A one-dimensional mixture of three Bose gases and one Fermi gas with contact repulsion

Spinless particles fill an infinite line, with ħ = 1, total density 1 and pair potentials λc δ(x − x′). We bound the ground-state energy per particle, E, at λ = 0.02, 0.2, 0.5 and 10.

Species | Density | Mass | c with A | c with B | c with C | c with D
A (boson) | 0.1 | 1 | 4 | 1 | 6 | 2
B (boson) | 0.4 | 1 | 1 | 3 | 3 | 3
C (boson) | 0.4 | 4 | 6 | 3 | 4 | 2
D (fermion) | 0.1 | 4 | 2 | 3 | 2 | –

Bounds on E and e(γ) are rounded outwards (lower ones down, upper ones up). Gaps come from the printed numbers.

A Lieb–Liniger gas of density n, inverse mass μ and coupling g has the energy density μn³e(γ)/2, with γ = g/(μn). Here e rises from γ at weak coupling to π²/3, and is enclosed from its integral equation, at the unrounded γ. The lowest state of any symmetry is bosonic, so this is a lower bound for any set of species that share μ and g. Split H into such pieces, where the μ's of those that hold a species add to at most its 1/mass, and the g's of those that hold a pair to at most its λc. The pieces' energies add to a lower bound. Like fermions never meet, so their coupling counts as ∞.

λ | Piece | n | μ | g | γ | e(γ) ≥ | Energy
0.02 | ABCD | 1 | 0.077 | 0.02 | 0.260 | 0.2079 | 0.008004
0.02 | BCD | 0.9 | 0.07 | 0.02 | 0.317 | 0.2480 | 0.006328
0.02 | AC | 0.5 | 0.037 | 0.02 | 1.08 | 0.6782 | 0.001568
0.02 | AD | 0.2 | 0.043 | 0.02 | 2.33 | 1.158 | 0.000199
0.02 | BC | 0.8 | 0.066 | 0.02 | 0.379 | 0.2890 | 0.004883
0.02 | A | 0.1 | 0.843 | 0.02 | 0.237 | 0.1918 | 0.000081
0.02 | D | 0.1 | 0.06 | ∞ | ∞ | 3.289 | 0.000099
So E ≥ 0.02116. Unused coupling: AC 0.08, BD 0.02.
0.2 | ABCD | 1 | 0.099 | 0.2 | 2.02 | 1.057 | 0.0523
0.2 | BCD | 0.9 | 0.083 | 0.2 | 2.68 | 1.263 | 0.0382
0.2 | AD | 0.2 | 0.0679 | 0.188 | 13.8 | 2.524 | 0.0007
0.2 | BC | 0.8 | 0.0679 | 0.191 | 3.52 | 1.479 | 0.0257
0.2 | A | 0.1 | 0.8331 | 0.412 | 4.95 | 1.759 | 0.0007
0.2 | B | 0.4 | 0.7501 | 0.009 | 0.0300 | 0.02784 | 0.0007
0.2 | C | 0.4 | 0.0001 | 0.209 | 5230 | 3.287 | 0.00001
0.2 | D | 0.1 | 0.0001 | ∞ | ∞ | 3.289 | 2×10⁻⁷
So E ≥ 0.118. Unused coupling: AC 1, AD 0.012, BC 0.009, BD 0.2.
0.5 | ABCD | 1 | 0.13 | 0.5 | 3.85 | 1.552 | 0.1009
0.5 | BCD | 0.9 | 0.105 | 0.5 | 5.29 | 1.815 | 0.0695
0.5 | BC | 0.8 | 0.012 | 0.071 | 7.40 | 2.085 | 0.0064
0.5 | BD | 0.5 | 0.012 | 0.017 | 2.83 | 1.307 | 0.0010
0.5 | A | 0.1 | 0.87 | 1.5 | 17.2 | 2.649 | 0.0012
0.5 | B | 0.4 | 0.741 | 0.412 | 1.39 | 0.8165 | 0.0194
0.5 | C | 0.4 | 0.003 | 0.929 | 774 | 3.272 | 0.0003
0.5 | D | 0.1 | 0.003 | ∞ | ∞ | 3.289 | 5×10⁻⁶
So E ≥ 0.198. Unused coupling: AC 2.5, AD 0.5, BC 0.429, BD 0.483.
10 | ABCD | 1 | 0.25 | 6.4 | 25.6 | 2.833 | 0.3541
10 | AB | 0.5 | 0.66 | 3.59 | 10.9 | 2.369 | 0.0977
10 | A | 0.1 | 0.09 | 30.01 | 3330 | 3.285 | 0.0001
10 | B | 0.4 | 0.09 | 20.01 | 556 | 3.266 | 0.0094
So E ≥ 0.461. Unused coupling: AB 0.01, AC 53.6, AD 13.6, BC 23.6, BD 23.6, CC 33.6, CD 13.6.

From above, a group of species shares one Lieb–Liniger wavefunction, with μ averaged over its particles and g over its pairs. Groups that overlap are independent, and add the mean field λc n n′ for each two of their species. Separate domains divide the line; n is then the density inside one, and its energy is weighted by its share.

λ | Group | Domain (share) | n | μ | g | γ | e(γ) ≤ | Energy
0.02 | A | 1 (0.45) | 2/9 | 1 | 0.08 | 0.360 | 0.2767 | 0.000683
0.02 | B | 1 (0.45) | 8/9 | 1 | 0.06 | 0.0675 | 0.06036 | 0.009538
0.02 | C | 2 (0.55) | 8/11 | 0.25 | 0.08 | 0.440 | 0.3286 | 0.008690
0.02 | D | 2 (0.55) | 2/11 | 0.25 | ∞ | ∞ | 3.290 | 0.001360
Mean field adds 0.004687, so E ≤ 0.02496.
0.2 | A | 1 (0.49) | 10/49 | 1 | 0.8 | 3.92 | 1.568 | 0.0033
0.2 | B | 1 (0.49) | 40/49 | 1 | 0.6 | 0.735 | 0.5021 | 0.0669
0.2 | C | 2 (0.51) | 40/51 | 0.25 | 0.8 | 4.08 | 1.601 | 0.0492
0.2 | D | 2 (0.51) | 10/51 | 0.25 | ∞ | ∞ | 3.290 | 0.0016
Mean field adds 0.0477, so E ≤ 0.169.
0.5 | A | 1 (0.49) | 10/49 | 1 | 2 | 9.80 | 2.297 | 0.0048
0.5 | B | 1 (0.49) | 40/49 | 1 | 1.5 | 1.84 | 0.9926 | 0.1323
0.5 | C | 2 (0.39) | 40/39 | 0.25 | 2 | 7.80 | 2.127 | 0.1119
0.5 | D | 3 (0.12) | 5/6 | 0.25 | ∞ | ∞ | 3.290 | 0.0286
Mean field adds 0.0408, so E ≤ 0.319.
10 | AB | 1 (0.6) | 5/6 | 1 | 24 | 28.8 | 2.879 | 0.4998
10 | C | 2 (0.32) | 1.25 | 0.25 | 40 | 128 | 3.190 | 0.2492
10 | D | 3 (0.08) | 1.25 | 0.25 | ∞ | ∞ | 3.290 | 0.0643
So E ≤ 0.814.

Method | λ = 0.02 | λ = 0.2 | λ = 0.5 | λ = 10
E ≥, pieces of one species (0.03 s per λ) | 0.00903 | 0.046 | 0.072 | 0.127
E ≥, pieces of up to two species (0.1 s) | 0.01712 | 0.090 | 0.153 | 0.340
E ≥, pieces of up to three species (0.2 s) | 0.02102 | 0.116 | 0.192 | 0.421
E ≥, pieces of up to four species (0.2 s) | 0.02116 | 0.118 | 0.198 | 0.461
E ≤, all independent | 0.02864 | 0.243 | 0.563 | 9.928
E ≤, one group | 1.02809 | 1.029 | 1.029 | 1.029
E ≤, all apart | 0.03915 | 0.214 | 0.370 | 0.829
E ≤, best grouping | 0.02496 | 0.169 | 0.319 | 0.814
best gap/upper bound | 15% | 30% | 38% | 43%